Free energy of the hard-core lattice gas on the dual martini lattice

The infinite dual martini lattice has sites A and B in each cell (x,y). The bonds are A–A(1,0), A–A(0,1), A–A(1,−1), A–B, A–B(−1,0), A–B(0,−1) and their translates, where a bare letter means cell 0. Each site holds n = 0 or 1 particles. The Boltzmann weight has a factor (1 − nᵢnⱼ) for each bond and (1/2)^nᵢ for each site. Z sums these weights on a box of N sites with free boundaries. Bound p = lim (ln Z)/N, which is −βf per site.

Bounds are rounded outwards (lower ones down, upper ones up). Gaps and percentages come from the printed numbers.

Give the states 0, 1 independent probabilities (1, 0) on A; (2/3, 1/3) on B, which breaks no exclusion. By Gibbs–Bogoliubov, p is at least any state's entropy plus its mean log weight, here 0.3183 + (1/6) ln(1/2), so p ≥ 0.2027.

Order the sites by y, then x, then letter, and write the weight as a product of one factor W per site, which depends on that site and on a few earlier ones, its shield. Summing over the last site turns its W into a number R(shield), and so on backwards, so each site multiplies Z by between min R and max R. Moving a positive factor from some sites in one W to their translates in another leaves p unchanged, and can make R more even. Each site is numbered 0, and its shield 1, 2, … is the first k of its list, but always includes those before the semicolon, with which it interacts.
A: B(−1,0), A(−1,0), A(1,−1), B(0,−1), A(0,−1); A(2,−1), B(1,−1), A(3,−1), B(2,−1), A(−2,0), B(−2,0), A(4,−1), B(3,−1), A(−3,0)
B: A; A(2,−1), A(1,−1), B(1,−1), A(3,−1), A(−1,0), B(2,−1), B(−1,0), A(4,−1), B(3,−1), A(−2,0), B(−2,0), A(5,−1), B(4,−1)
States that break an exclusion within the shield cannot occur, and are left out.

With nothing moved, only the sites that interact with site 0 matter.
A: With the exclusion already obeyed on 1–2, 3–4, 2–5, 3–5 and 4–5, W = (1 − n₀n₁)(1 − n₀n₂)(1 − n₀n₃)(1 − n₀n₄)(1 − n₀n₅) · (1/2)^n₀, so R(00000) = 1 + 1/2 = 3/2, and otherwise R = 1.
B: W = (1 − n₀n₁) · (1/2)^n₀, so R(0) = 1 + 1/2 = 3/2, R(1) = 1.
Hence 1 × 1 ≤ e^(2p) ≤ 3/2 × 3/2, and 0.000 ≤ p ≤ 0.406.

At k = 1, move factors from 2 of A to 0 of A; 3 of A to 0 of A; 5 of A to 0 of A; 1 of A to 0 of B; 4 of A to 0 of B and 1 of B to 0 of A.
A: With the exclusion already obeyed on 1–2, 3–4, 2–5, 3–5 and 4–5, W = (1 − n₀n₁)(1 − n₀n₂)(1 − n₀n₃)(1 − n₀n₄)(1 − n₀n₅) · (1/2)^n₀ · (8/9)^(3n₀ − n₁ − n₂ − n₃ − n₄ − n₅) · (5/7)^n₀, so R(00000) = 1 + 0.251 = 1.251, R(01010) = R(01100) = R(10001) = R(10010) = R(10100) = 1.266, and otherwise R = 1.125.
B: W = (1 − n₀n₁) · (1/2)^n₀ · (8/9)^(2n₀) · (7/5)^n₁, so R(0) = 1 + 32/81 = 113/81, R(1) = 7/5.
Hence, rounding outwards, 1.125 × 113/81 ≤ e^(2p) ≤ 1.266 × 7/5, and 0.225 ≤ p ≤ 0.287.

Next, arbitrary moved factors are optimized for each side separately, the lower one by a local search. The upper bound is then the Markov entropy decomposition, which replaces the entropy per site by that of a site given its shield. Gaps are relative to Δ ≈ 0.255, the midpoint of the best bounds.
k | shield states | p ≥ | p ≤ | gap/Δ | time
1 | 13 | 0.242 | 0.276 | 13% | 0.2 s
2 | 15 | 0.243 | 0.276 | 13% | 0.2 s
3 | 16 | 0.245 | 0.276 | 12% | 0.2 s
4 | 18 | 0.2525 | 0.2587 | 2.4% | 0.2 s
6 | 38 | 0.2525 | 0.2587 | 2.4% | 0.2 s
8 | 83 | 0.2537 | 0.2552 | 0.59% | 0.3 s
10 | 202 | 0.25410 | 0.25507 | 0.38% | 0.4 s
12 | 494 | 0.25463 | 0.25475 | 0.047% | 0.9 s
14 | 1,191 | 0.254638 | 0.254721 | 0.033% | 4 s

Adding B(1,−1) for B at k = 4 divides the gap by 5.0. The Bethe approximation, 0.2602, lies 2.1% of Δ above the best upper bound. At k = 12, the upper bound is 0.406 with nothing moved, 0.2752 with one-site factors, 0.25575 with pairs, 0.25478 with triples and 0.25475 with four-site factors, as with all factors.

The local distribution that attains the k = 14 upper bound has, uncertified, ⟨nᵢ⟩ = 0.167, against 0.167 in the product state. With the weight (1/2)^(nᵢ) changed to w^(nᵢ), w = 25/51 gives p ≤ 0.251436 and w = 51/100 gives p ≤ 0.258038. As p is convex in ln w, with slope ⟨nᵢ⟩, chords to p ≥ 0.254638 prove 0.1616 ≤ ⟨nᵢ⟩ ≤ 0.1717, averaged over sites. For the entropy s = p − ⟨nᵢ⟩ ln(1/2) that means 0.3666 ≤ s ≤ 0.3738, out of ln 2 = 0.693.